Casimir bounds for V₁₂ as a sawtooth ring of 6 triangles

All 12 sites are V⁴⁺ (s = 1/2). H = Σ J Sᵢ·Sⱼ over 18 bonds (model values, cm⁻¹):
J = 200 on 1–3, 1–11, 3–5, 5–7, 7–9, 9–11
J = 20 on 1–2, 1–12, 2–3, 3–4, 4–5, 5–6, 6–7, 7–8, 8–9, 9–10, 10–11, 11–12
Bound E₀, the lowest of its 4096 energies, by splitting H into solvable pieces.

Bounds are rounded outwards (lower ones down, upper ones up). Gaps, the slack and its shares come from the printed numbers.

If H is a sum of pieces, E₀ is at least the sum of their lowest eigenvalues. S(A) sums the spins on the sites A, so S(A)² = Σ s(s+1) + 2Σ Sᵢ·Sⱼ. Two such spins of sizes a and b, coupled to c (written a ⊗ b → c), have S(A)·S(B) = [c(c+1) − a(a+1) − b(b+1)]/2. Images are under the 12 symmetries generated by (2 12)(3 11)(4 10)(5 9)(6 8) and (1 3)(4 12)(5 11)(6 10)(7 9).

Minimizing each bond, E₀ ≥ −12×20×(1/2)×(1/2 + 1) − 6×200×(1/2)×(1/2 + 1) = −1080. That would need S₁·S(2,3,11,12) = −4×0.75 = −3, below its minimum −1.5.

A star is a site with some of its neighbours. A linear program shares the couplings among stars:
  20 S₁·S(2,3,11) ≥ −20×(1/2)×(3/2 + 1) = −25 [12 images]
  60 S₁·S(3,11) ≥ −60×(1/2)×(1 + 1) = −60; likewise S₃·S(1,5), S₅·S(3,7), S₇·S(5,9), S₉·S(7,11) and S₁₁·S(1,9)
Pairs in several pieces get their full J: 2×60 + 4×20 = 200 on 1–3 (and pairs equivalent by symmetry). So E₀ ≥ −12×25 − 6×60 = −660. No weights do better: ⟨Sᵢ·Sⱼ⟩ = −0.25 on 1–2, 1–12, 2–3, 3–4, 4–5, 5–6, 6–7, 7–8, 8–9, 9–10, 10–11, 11–12; −0.5 on 1–3, 1–11, 3–5, 5–7, 7–9, 9–11 obeys all such inequalities at this energy. But it makes S(1,2,3)² = 2.25 + 2×(−2×0.25 − 0.5) = 0.25, below its minimum 0.75.

Adding triangles:
  90 S₁·S(3,11) ≥ −90×(1/2)×(1 + 1) = −90; likewise S₃·S(1,5), S₅·S(3,7), S₇·S(5,9), S₉·S(7,11) and S₁₁·S(1,9)
  10 S(1,2,3)² ≥ 10×(1/2)×(3/2) = 7.5; likewise S(1,11,12)², S(3,4,5)², S(5,6,7)², S(7,8,9)² and S(9,10,11)²
Pairs in several pieces get their full J: 2×90 + 20 = 200 on 1–3 (and pairs equivalent by symmetry). Subtract the squares' s(s+1) terms, 180×0.75 = 135. So E₀ ≥ −6×90 + 6×7.5 − 135 = −630.

S(A)², S(B)² and S(A)·S(B) commute, so mixed pieces are solvable too, bonded or not:
  20 S(1,3)·S(2,5,11) + 25 S(1,3)² is least at 1 ⊗ 3/2 → 1/2: 20×(−2.5) + 25×2 = 0 [6 images]
  27.5 S(1,3)·S(5,11) + 27.5 S(1,3)² is least at 1 ⊗ 1 → 0: 27.5×(−2) + 27.5×2 = 0 [6 images]
  −95 S₁·S₅ ≥ −95×(1/2)×(1/2) = −23.75; likewise S₁·S₉, S₃·S₇, S₃·S₁₁, S₅·S₉ and S₇·S₁₁
Pairs in several pieces get their full J: 55 + 50 + 2×27.5 + 2×20 = 200 on 1–3; 2×27.5 + 2×20 − 95 = 0 on 1–5 (and pairs equivalent by symmetry). Subtract the squares' s(s+1) terms, 630×0.75 = 472.5. So E₀ ≥ −6×23.75 − 472.5 = −615.

Any state's mean energy bounds E₀ from above. A collinear state with 3, 7, 11 down frustrates 1–2, 1–12, 4–5, 5–6, 8–9, 9–10 and gives −6×50 − 6×5 + 6×5 = −300. In a coupled state Sᵢ acts as gᵢS(A) (projection theorem), with g = 1 at first. Joining A to B adds the energy K times the product S(A)·S(B), where K = Σ J gᵢgⱼ over the bonds between them:
  Align S(1,9) to 1: g = 1/2.
  Align S(3,7) to 1: g = 1/2.
  S₆ with S₁₂, 1/2 ⊗ 1/2 → 0: product (0 − 0.75 − 0.75)/2 = −0.75, K = 0, energy 0.
  S₂ with S₁₀, 1/2 ⊗ 1/2 → 0: product (0 − 0.75 − 0.75)/2 = −0.75, K = 0, energy 0.
  S₄ with S₈, 1/2 ⊗ 1/2 → 0: product (0 − 0.75 − 0.75)/2 = −0.75, K = 0, energy 0.
  S(3,7) with S₅, 1 ⊗ 1/2 → 1/2: product (0.75 − 2 − 0.75)/2 = −1, K = 2×200×(1/2) = 200, energy −200; g scales by (2 − 1)/0.75 = 4/3 and −1/3.
  S(3,5,7) with S₁₁, 1/2 ⊗ 1/2 → 1: product (2 − 0.75 − 0.75)/2 = 0.25, K = 0, energy 0; g scales by 1/2 and 1/2.
  S(1,9) with S(3,5,7,11), 1 ⊗ 1 → 0: product (0 − 2 − 2)/2 = −2, K = 2×200×(1/3)×(1/2) + 2×200×(1/2)×(1/2) = 500/3, energy −1000/3.
So E₀ ≤ −200 − 1000/3 = −1600/3, with S = 0.

method | certified E₀ | relative gap to −562.129
18 bonds | ≥ −1080.00 | 92%
+ 72 stars | ≥ −660.00 | 17%
+ 6 triangles | ≥ −630.00 | 12%
18 pieces as above | ≥ −615.00 | 9.4%
SDP, ⟨O†O⟩ ≥ 0 for O linear in the spins (9 moments, <0.1 s) | ≥ −904.51 | 61%
SDP, O quadratic (154 moments, 0.2 s) | ≥ −563.00 | 0.15%
collinear | ≤ −300.00 | 47%
coupled | ≤ −533.33 | 5.1%
diagonalization (blocks ≤ 297, <0.1 s) | −562.130 to −562.129 | 0

Uncertified ⟨Sᵢ·Sⱼ⟩, averaged over images, in the ground state (coupled state in brackets): −0.013 (0.000) on 1–2, −0.466 (−0.444) on 1–3. The last split's slack, −562.129 + 615 = 52.871, divides among its pieces by how far their means in that state (from unrounded correlations) exceed their minima:
piece | mean | minimum | share with images
−95 S₁·S₅ | −19.64 | −23.75 | 47%
20 S(1,3)·S(2,5,11) + 25 S(1,3)² | 3.3 | 0 | 37%
27.5 S(1,3)·S(5,11) + 27.5 S(1,3)² | 1.4 | 0 | 16%

Diagonalization finds S = 0 for the ground state. It puts other total spins, led by 1, above −562.033, so at least 0.096 cm⁻¹ higher.